Classical Heisenberg spins on the compressed body-centred tetragonal lattice, with J₁, J₂, J₃, J₄ and J₆

The infinite compressed body-centred tetragonal lattice consists of the integer points (x, y, z) with all three coordinates even or all odd, with metric R² = 2x² + 2y² + z². Each site has a classical unit vector S in three dimensions, and H = Σ J Sᵢ·Sⱼ, counting each pair once, with couplings labelled by symmetry class.

class | R² | example | pairs per site
1 | 4 | (0,0,0) to (0,0,2) | 1
2 | 5 | (0,0,0) to (1,1,1) | 4
3 | 8 | (0,0,0) to (2,0,0) | 2
4 | 12 | (0,0,0) to (2,0,2) | 4
6 | 16 | (0,0,0) to (2,2,0), Δz = 0 | 2

Bound the ground-state energy per site, E₀, for (J₁, J₂, J₃, J₄, J₆) = (−4, 3, 3, −2, 3), (10, 9, 4, 6, 7), (−4, 2, 1, 1, 1) and (−12, 9, −9, 8, 4).

Decimal bounds are rounded outwards (lower ones down, upper ones up). The field that saturates the spins is rounded up, and gaps come from the printed bounds.

The Luttinger–Tisza method relaxes |S| = 1 on every site to ⟨|S|²⟩ = 1 on average. The energy is then a quadratic form in Fourier modes, so E₀ ≥ min λ(k), where λ is Λ = ½ Σ J e^(ik·r), summed over the separations r. Here k·r = ux + vy + wz.
Λ = J₁ cos 2w + 4J₂ cos u cos v cos w + J₃(cos 2u + cos 2v) + 2J₄(cos 2u cos 2w + cos 2v cos 2w) + 2J₆ cos 2u cos 2v

Symmetric points of the zone give:
k₁ = (0°, 0°, 0°): J₁ + 4J₂ + 2J₃ + 4J₄ + 2J₆
k₂ = (180°, 0°, 0°): J₁ − 4J₂ + 2J₃ + 4J₄ + 2J₆
k₃ = (90°, 90°, 0°): J₁ − 2J₃ − 4J₄ + 2J₆
k₄ = (90°, 0°, 90°): −J₁ − 2J₆
k₅ = (90°, 90°, 90°): 4J₄ + 2J₆ − J₁ − 2J₃

For (−4, 3, 3, −2, 3), in terms of each class's mean C = ⟨Sᵢ·Sⱼ⟩, the energy per site is E = −4C₁ + 12C₂ + 6C₃ − 8C₄ + 6C₆ ≥ −36. A squared sum of the spins a, b, c, … of a cluster is never negative, and averaging it over the cluster's symmetry images constrains these means. Brackets give the classes of its pairs. Elaborate squares can do better than simple ones, but are listed only where they match the best bound from λ.
On the 5-site cluster a (0,0,0), b (2,0,0), c (0,2,0), d (2,2,0), e (1,1,1) [ae, be, ce, de in class 2; ab, ac, bd, cd in 3; ad, bc in 6], ⟨|a + b + c + d + 2e|²⟩ = 8 + 16C₂ + 8C₃ + 4C₆, so L₁ = 2 + 4C₂ + 2C₃ + C₆ ≥ 0.
On the tetrahedron a (0,0,0), b (2,0,0), c (1,−1,1), d (1,1,1) [ac, ad, bc, bd in 2; ab, cd in 3], ⟨|a + b + c + d|²⟩ = 4 + 8C₂ + 4C₃, so L₂ = 1 + 2C₂ + C₃ ≥ 0.
On the tetrahedron a (0,0,0), b (2,2,0), c (2,0,2), d (0,2,2) [ac, ad, bc, bd in 4; ab, cd in 6], ⟨|c + d − a − b|²⟩ = 4 − 8C₄ + 4C₆, so L₃ = 1 − 2C₄ + C₆ ≥ 0. So E + 14 = 2L₁ + 2L₂ + 4L₃ + 4(1 − C₁) ≥ 0.
In floating point, λ = 12, −12, 4, −2, −4 at the symmetric points. A numerical search suggests the line k = (q, 0, 0). Along it, with t = cos q, λ = 10t² + 12t − 10, which is least at t = −3/5, where it is −68/5. The least found is −68/5, at k = (126.9°, 0°, 0°). A grid of N steps along each reciprocal period misses at most B(2π/N)²/8, where B sums bounds on Λ's second derivatives in those phases. With B = 95, the grids N = 8, 64, 8192 (refined only where needed, in interval arithmetic) have the least λ = −13.4853, −13.5882, −68/5, and so prove E₀ ≥ −20.9, −13.71, −13.6001, in 0.1 s.
Coplanar spins at azimuth k·r on the site at r, with k = (126.9°, 0°, 0°), all at polar angle 90° (as whenever none is given), have C = (1, −0.60042, 0.36050, 0.36050, −0.27899) and E ≤ −13.5999. So −13.6001 ≤ E₀ ≤ −13.5999. Relative to the size of the upper bound, the gaps were 165% (bonds), 2.9% (squares) and 0.0015% (Luttinger–Tisza, all from the grid and rounding). The lower bound used only ⟨|S|²⟩ = 1, so it holds for every mode. The uniform mode has eigenvalue 12, so at magnetization M, E ≥ −13.6001 + 25.6001M², and a field h ≥ 51.21, which adds −hM, saturates the spins.

For (10, 9, 4, 6, 7), E = 10C₁ + 36C₂ + 8C₃ + 24C₄ + 14C₆ ≥ −92.
On the rhombus a (0,0,0), b (−1,−1,1), c (1,1,1), d (0,0,2) [ad in 1; ab, ac, bd, cd in 2; bc in 6], ⟨|a + b + c + d|²⟩ = 4 + 2C₁ + 8C₂ + 2C₆, so L₄ = 2 + C₁ + 4C₂ + C₆ ≥ 0.
On the rectangle a (0,0,0), b (2,0,0), c (0,0,2), d (2,0,2) [ac, bd in 1; ab, cd in 3; ad, bc in 4], ⟨|a + b + c + d|²⟩ = 4 + 4C₁ + 4C₃ + 4C₄, so L₅ = 1 + C₁ + C₃ + C₄ ≥ 0.
On the square a (0,0,0), b (2,0,0), c (0,2,0), d (2,2,0) [ab, ac, bd, cd in 3; ad, bc in 6], ⟨|a + b + c + d|²⟩ = 4 + 8C₃ + 4C₆, so L₆ = 1 + 2C₃ + C₆ ≥ 0.
On a (0,0,0), b (2,2,0), c (1,1,1), d (2,0,2), e (0,2,2) [ac, bc, cd, ce in 2; ad, ae, bd, be in 4; ab, de in 6], L₇ = ⟨|a + b + c + d + e|²⟩ = 5 + 8C₂ + 8C₄ + 4C₆ ≥ 0.
On a (1,1,−1), b (0,0,0), c (2,0,0), d (0,2,0), e (1,1,1) [ae in 1; ab, ac, ad, be, ce, de in 2; bc, bd in 3; cd in 6], L₈ = ⟨|a + b + c + d + e|²⟩ = 5 + 2C₁ + 12C₂ + 4C₃ + 2C₆ ≥ 0. So E + 53/2 = (34/9)L₄ + (52/9)L₅ + (2/3)L₆ + (41/18)L₇ + (2/9)L₈ ≥ 0.
Here λ = 92, 20, −8, −24, 20 at the symmetric points. The least found is −24.1310, at k = (105.1°, 0°, 78.4°). With B = 238, the grids N = 8, 64, 8192 have the least λ = −24, −24.1124, −24.1310, and so prove E₀ ≥ −42.4, −24.40, −24.1311, in 0.2 s.
Coplanar spins with k = (180°, 74.9°, 78.4°) have C = (−0.919135, −0.052382, 0.067863, −0.062375, −0.864275) and E ≤ −24.1310. So −24.1311 ≤ E₀ ≤ −24.1310. The gaps were 281% (bonds), 9.8% (squares) and 0.00041% (Luttinger–Tisza, all from the grid and rounding).

For (−4, 2, 1, 1, 1), E = −4C₁ + 8C₂ + 2C₃ + 4C₄ + 2C₆ ≥ −20. Better, E + 17/2 = 2L₂ + (1/2)L₇ + 4(1 − C₁) ≥ 0.
Here λ = 12, −4, −8, 2, 8 at the symmetric points. A numerical search suggests the line k = (2q, q, 0). Along it, with t = cos q, λ = 32t⁶ − 24t⁴ + 16t³ + 2t² − 8t − 6, which is least at t = 1/2. The least found is −17/2, at k = (120°, 60°, 0°).
Coplanar spins with k = (120°, 60°, 0°) have C = (1, −1/4, −1/2, −1/2, 1/4) and E = −17/2. So E₀ = −17/2. The gaps were 135% (bonds) and 0 (squares).

For (−12, 9, −9, 8, 4), E = −12C₁ + 36C₂ − 18C₃ + 32C₄ + 8C₆ ≥ −106.
On the sites of L₅, ⟨|b + c − a − d|²⟩ = 4 − 4C₁ − 4C₃ + 4C₄, so L₉ = 1 − C₁ − C₃ + C₄ ≥ 0.
On the sites of L₇, ⟨|a + b + 2c + d + e|²⟩ = 8 + 16C₂ + 8C₄ + 4C₆, so L₁₀ = 2 + 4C₂ + 2C₄ + C₆ ≥ 0. So E + 77/2 = (1/2)L₇ + 12L₉ + 8L₁₀ + 6(1 − C₃) + 2(1 − C₆) ≥ 0.
Here λ = 46, −26, −18, 4, 70 at the symmetric points. A numerical search suggests the line k = (0, 0, q). Along it, with t = cos q, λ = 40t² + 36t − 30, which is least at t = −9/20, where it is −381/10. The least found is −381/10, at k = (0°, 0°, 116.7°). With B = 263, the grids N = 8, 64, 8192 have the least λ = −35.4558, −38.0817, −38.1000, and so prove E₀ ≥ −55.8, −38.40, −38.1001.
Coplanar spins with k = (0°, 0°, 116.7°) have C = (−0.59622, −0.44932, 1, −0.59622, 1) and E ≤ −38.0999. So −38.1001 ≤ E₀ ≤ −38.0999. The gaps were 178% (bonds), 1.1% (squares) and 0.00052% (Luttinger–Tisza, all from the grid and rounding).